Free energy of the three-species Widom–Rowlinson gas on the square lattice with two types of bond

The infinite square lattice has a site at each integer (x,y). Sites that differ by (1,0) share a bond of type 1, and those that differ by (0,1) share a bond of type 2. Each site is empty (0, with n = 0) or holds a particle a, b or c (n = 1). cᵢⱼ is 1 for two particles of different species and otherwise 0. The Boltzmann weight has a factor (1 − cᵢⱼ) for each bond of type 1, 6^cᵢⱼ for each bond of type 2 and (1/2)^nᵢ for each site. Bound κ = lim Z^(1/N), where Z sums these weights on a rectangle of N sites with free boundaries. The free energy per site is −kT ln κ.

Bounds are rounded outwards (lower ones down, upper ones up). Gaps and percentages come from the printed numbers.

Let λₙ and μₙ be the growth factors of Z per row on an open strip and on a cylinder, with rows of n sites along y. Building Z column by column instead uses a matrix S that is symmetric, because the weights are mirror symmetric. Rayleigh's principle for S, with half of a strip as trial vector, gives κ^(n−m) ≥ λₙ/λₘ for odd m < n, and tr Sⁿ gives κⁿ ≤ μₙ for even n (Calkin–Wilf).

Each growth factor is the top eigenvalue of a transfer matrix T. Rows equivalent under spatial symmetry, exchanging b with c or exchanging a with b form one class. Entry (i, j) sums the weights of all rows of class j that can follow one of class i. Rows that are forbidden, or that nothing can follow, are left out.

Strip of 1, on 0, a: 2T = [2 3; 2 1], so λ₁ = 2.
Strip of 2, on 00, 0a, aa, ab: 4T = [4 12 3 36; 4 8 1 12; 4 4 1 0; 4 4 0 6] has the characteristic factor x³ − 18x² − 152x + 384, so λ₂ ≈ 5.9312.
Cylinder of 2, joined both ways round, on 00, 0a, aa, ab: 4T = [4 12 3 216; 4 8 1 72; 4 4 1 0; 4 4 0 36] has the characteristic factor x³ − 48x² − 752x + 2304, so μ₂ ≈ 14.978.
Strip of 3, on 000, 00a, 0a0, 0aa, 0ab, a0a, a0b, aaa, aab, aba, abc: 8T = [8 24 12 12 144 6 12 3 72 216 216; 8 16 12 8 96 2 4 1 24 72 72; 8 24 4 4 48 6 12 1 24 72 72; 8 16 4 4 24 2 4 1 12 0 0; 8 16 4 2 36 2 4 0 6 36 36; 8 8 12 4 48 2 0 1 0 72 0; 8 8 12 4 48 0 2 0 12 0 36; 8 8 4 4 0 2 0 1 0 0 0; 8 8 4 2 12 0 2 0 6 0 0; 8 8 4 0 24 2 0 0 0 36 0; 8 8 4 0 24 0 2 0 0 0 36] maps (51, 26, 22, 9, 14, 15, 13, 5, 6, 9, 9) to (8001, 4031, 3519, 1443, 2200, 2271, 2010, 775, 952, 1394, 1390), so 2271/15 ≤ 8λ₃ ≤ 1443/9. Numerically, λ₃ ≈ 19.517.
Cylinder of 3, on 000, 00a, 0aa, 0ab, aaa, aab, abc: 8T = [8 36 18 216 3 648 1296; 8 28 10 120 1 216 432; 8 20 6 48 1 72 0; 8 20 4 60 0 72 216; 8 12 6 0 1 0 0; 8 12 2 24 0 36 0; 8 12 0 36 0 0 216] maps (149, 60, 14, 32, 6, 9, 26) to (50062, 20034, 4666, 10632, 2002, 3032, 8680), so 10632/32 ≤ 8μ₃ ≤ 3032/9. Numerically, μ₃ ≈ 41.748.

Each eigenvalue lies between a Rayleigh quotient and the largest ratio (Tv)ᵢ/vᵢ of a positive vector (Collatz–Wielandt), and what follows uses those enclosures unrounded, or the exact values. The table takes the best m, and gives the least gap so far in ln κ over the estimated entropy, Δ ≈ 0.58 per site. The time at n = 5 includes finding μ₅.
n | m | κ ≥ | κ ≤ | gap/Δ | time
2 | 1 | 2.9655 | 3.8701 | 46% | <0.01 s
3 | 1 | 3.1238 | – | 37% | <0.01 s
4 | 3 | 3.4009 | 3.5158 | 5.7% | 0.01 s
5 | 3 | 3.4225 | – | 4.6% | 0.02 s
6 | 5 | 3.4620 | 3.4821 | 1.0% | 0.07 s
7 | 5 | 3.4657 | – | 0.81% | 0.1 s
8 | 7 | 3.4725 | 3.4767 | 0.21% | 2 s
9 | 7 | 3.4732 | – | 0.17% | 2 s

Parity matters here: μ₃^(1/3) = 3.4691 is below κ. The trial vector may also weight the states 0, a, b, c along each side of the strip: (1, 4, 4, 4) lifts √(λ₃/λ₁) from 3.1238 to 3.4701, and (1, 4, 4, 4) lifts √(λ₅/λ₃) from 3.4225 to 3.4747. Strips and cylinders with rows along x give 3.47 ≤ κ ≤ 3.66 up to n = 6.

Altogether 3.4747 ≤ κ ≤ 3.4767, so 1.24550 ≤ ln κ ≤ 1.24609. Averaging each interaction independently, like Pauling, gives κ ≈ 5/2 × 11/5 × 19/25 = 4.1800, whose logarithm lies 32% of Δ above the upper bound.